The saturation field of the spin-1 Heisenberg strip of corner-sharing triangles with pendant spins

Each cell n ∈ ℤ has spins aₙ, bₙ and cₙ of length 1 (ħ = 1), and

H = H₀ − h Sᶻ_total, with H₀ = Σₙ [aₙ·bₙ + bₙ·aₙ₊₁ − aₙ·aₙ₊₁ + 0.5 bₙ·cₙ].

Bracket h_sat, the least h at which the polarized state is a ground state.

Bounds are rounded outwards (lower ones down, upper ones up), but values after ≈ are rounded to the nearest.

The polarized state has ⟨H₀⟩ = 2 × 1 − 1 + 0.5 × 1 = 1.5 per cell. A magnon (one spin lowered by a step) of momentum k costs an eigenvalue of h + T, where the Hermitian matrix T has

T_aa = −2 cos k, T_bb = −2.5, T_cc = −0.5, T_ab = 1 + e^(−ik), T_ac = 0, T_bc = 0.5.

With u = cos k, det(h + T) = h³ − 2uh² − 3h² + 4uh − h − u + 1. This is h(h² − 5h + 3) at k = 0 and (h + 2)(h² − 3h + 1) at k = π. Over all k, the largest root in h occurs at k = 0. Below it a magnon lowers the energy, so h_sat ≥ h₁ = (5 + √13)/2 ≈ 4.302776.

For each spin let ν = s − Sᶻ and β = S⁺/√(2s). Then, summing the quadratic form over sites, H = const + β†(h + T)β + V, with

V = Σₙ [ν(aₙ)ν(bₙ) + ν(bₙ)ν(aₙ₊₁) − ν(aₙ)ν(aₙ₊₁) + 0.5 ν(bₙ)ν(cₙ) + h ν(aₙ)(ν(aₙ) − 1)/2 + (h − 2.5) ν(bₙ)(ν(bₙ) − 1)/2 + (h − 0.5) ν(cₙ)(ν(cₙ) − 1)/2].

Magnons attract through ν(aₙ)ν(aₙ₊₁), so h₁ might not suffice.

From above, H is the sum of the translates of

K = a₁·b₁ + b₁·a₂ − a₁·a₂ + (1/2) b₁·c₁ − h[(1/2) (aᶻ₁ + aᶻ₂) + bᶻ₁ + cᶻ₁],

whose polarized state lies below all its states with 1, 2, 3 and 4 magnons beyond h ≈ 4.30278, 3.603, 2.901 and 2.392 respectively (no larger number needs more than the highest of these), so h_sat ≤ 4.30278.

So 4.30277 ≤ h_sat ≤ 4.30278, which is within 0.00001 of h₁.

With coupling g on bₙ·cₙ, the cluster a₁…c₂ confirms each h₁ as h_sat to 0.00001:

g | h₁ | reached at
0.25 | (9 + √57)/4 ≈ 4.1375 | k = 0
0.75 | 4.5 | k = 0
1 | 3 + √3 ≈ 4.7321 | k = 0
1.5 | (7 + √13)/2 ≈ 5.3028 | k = 0
2 | 6 | k = 0